Envelope bounds from Coulomb and oscillator tangents

(a) A particle in three dimensions has H = −∇² + V with V = 2r² + 8√r (ħ²/2m = 1). E(n, ℓ) is the level with n radial nodes and angular momentum ℓ. Enclose E(0, 1), E(0, 4) and E(1, 2).
(b) As in (a), with V = 4r² + 8√r.
(c) As in (a), with V = 8r² + 8√r.

Bounds are rounded outwards (lower ones down, upper ones up). Percentage gaps come from the rounded numbers as printed.

(a) Here V′ = 4r + 4/√r, and
  (r²V′)′ = 12r² + 6√r ≥ 0
  (V′/r)′ = −6/r^(5/2) ≤ 0
So V is convex in −1/r and concave in r². It lies above each tangent A − Z/r, with levels A − Z²/(2n + 2ℓ + 2)², and below each tangent B + ω²r², with levels B + ω(4n + 2ℓ + 3).

E(0, 1). The best Coulomb contact solves r³V′ = 8, near r = 1.00. At r = 1, Z = r²V′ = 8 and A = V + rV′ = 18, so E ≥ 18 − 2² = 14. For the oscillator r³V′ = 25/2 near 1.15. At r = 121/100, ω² = V′/(2r) = 4662/1331 and B = V − rV′/2 = 33/5, so E ≤ 33/5 + 5√(4662/1331) < 15.96.

E(0, 4). The best Coulomb contact solves r³V′ = 50, near r = 1.71. At r = 169/100, Z = r²V′ = 7023809/250000 and A = V + rV′ = 163683/5000, so E ≥ 163683/5000 − (7023809/2500000)² > 24.84. For the oscillator r³V′ = 121/2 near 1.81. At r = 16/9, ω² = V′/(2r) = 91/32 and B = V − rV′/2 = 8, so E ≤ 8 + 11√(91/32) = 8 + 11√182/8 < 26.55.

E(1, 2). The best Coulomb contact solves r³V′ = 32, near r = 1.51. At r = 25/16, Z = r²V′ = 23625/1024 and A = V + rV′ = 3795/128, so E ≥ 3795/128 − (23625/8192)² > 21.33. For the oscillator r³V′ = 121/2 near 1.81. At r = 16/9, ω² = V′/(2r) = 91/32 and B = V − rV′/2 = 8, so E ≤ 8 + 11√(91/32) = 8 + 11√182/8 < 26.55.

The bounds, and their gap as a share of the state's kinetic energy, are
level | lower | upper | numerical (uncertified) | kinetic energy (uncertified) | gap
E(0, 1) | 14.00 | 15.96 | 15.614 | 4.72 | 42%
E(0, 4) | 24.84 | 26.55 | 26.359 | 9.21 | 19%
E(1, 2) | 21.33 | 26.55 | 25.970 | 9.16 | 57%

(b) Here V′ = 8r + 4/√r, and
  (r²V′)′ = 24r² + 6√r ≥ 0
  (V′/r)′ = −6/r^(5/2) ≤ 0
So V is convex in −1/r and concave in r².

E(0, 1). The best Coulomb contact solves r³V′ = 8, near r = 0.890. At r = 121/144, Z = r²V′ = 2921545/373248 and A = V + rV′ = 33649/1728, so E ≥ 33649/1728 − (2921545/1492992)² > 15.6. For the oscillator r³V′ = 25/2 near 1.01. At r = 1, ω² = V′/(2r) = 6 and B = V − rV′/2 = 6, so E ≤ 6 + 5√6 < 18.3.

E(0, 4). The best Coulomb contact solves r³V′ = 50, near r = 1.49. At r = 36/25, Z = r²V′ = 481248/15625 and A = V + rV′ = 24552/625, so E ≥ 24552/625 − (240624/78125)² > 29.7. For the oscillator r³V′ = 121/2 near 1.57. At r = 25/16, ω² = V′/(2r) = 628/125 and B = V − rV′/2 = 15/2, so E ≤ 15/2 + 11√(628/125) = 15/2 + 22√785/25 < 32.2.

E(1, 2). The best Coulomb contact solves r³V′ = 32, near r = 1.32. At r = 49/36, Z = r²V′ = 154693/5832 and A = V + rV′ = 3913/108, so E ≥ 3913/108 − (154693/46656)² > 25.2. For the oscillator r³V′ = 121/2 near 1.57. At r = 25/16, ω² = V′/(2r) = 628/125 and B = V − rV′/2 = 15/2, so E ≤ 15/2 + 11√(628/125) = 15/2 + 22√785/25 < 32.2.

The bounds, and their gap as a share of the state's kinetic energy, are
level | lower | upper | numerical (uncertified) | kinetic energy (uncertified) | gap
E(0, 1) | 15.6 | 18.3 | 17.93 | 6.06 | 45%
E(0, 4) | 29.7 | 32.2 | 31.98 | 12.3 | 20%
E(1, 2) | 25.2 | 32.2 | 31.62 | 12.3 | 57%

(c) Here V′ = 16r + 4/√r, and
  (r²V′)′ = 48r² + 6√r ≥ 0
  (V′/r)′ = −6/r^(5/2) ≤ 0
So V is convex in −1/r and concave in r².

E(0, 1). The best Coulomb contact solves r³V′ = 8, near r = 0.778. At r = 49/64, Z = r²V′ = 161553/16384 and A = V + rV′ = 12579/512, so E ≥ 12579/512 − (161553/65536)² > 18.4. For the oscillator r³V′ = 25/2 near 0.880. At r = 121/144, ω² = V′/(2r) = 14104/1331 and B = V − rV′/2 = 11/2, so E ≤ 11/2 + 5√(14104/1331) < 21.8.

E(0, 4). The best Coulomb contact solves r³V′ = 50, near r = 1.28. At r = 81/64, Z = r²V′ = 624753/16384 and A = V + rV′ = 26595/512, so E ≥ 26595/512 − (624753/163840)² > 37.4. For the oscillator r³V′ = 121/2 near 1.34. At r = 49/36, ω² = V′/(2r) = 3176/343 and B = V − rV′/2 = 7, so E ≤ 7 + 11√(3176/343) = 7 + 22√5558/49 < 40.5.

E(1, 2). The best Coulomb contact solves r³V′ = 32, near r = 1.13. At r = 169/144, Z = r²V′ = 5775913/186624 and A = V + rV′ = 39793/864, so E ≥ 39793/864 − (5775913/1492992)² > 31.0. For the oscillator r³V′ = 121/2 near 1.34. At r = 36/25, ω² = V′/(2r) = 989/108 and B = V − rV′/2 = 36/5, so E ≤ 36/5 + 11√(989/108) < 40.5.

The bounds, and their gap as a share of the state's kinetic energy, are
level | lower | upper | numerical (uncertified) | kinetic energy (uncertified) | gap
E(0, 1) | 18.4 | 21.8 | 21.48 | 8.03 | 42%
E(0, 4) | 37.4 | 40.5 | 40.31 | 16.7 | 19%
E(1, 2) | 31.0 | 40.5 | 39.98 | 16.7 | 57%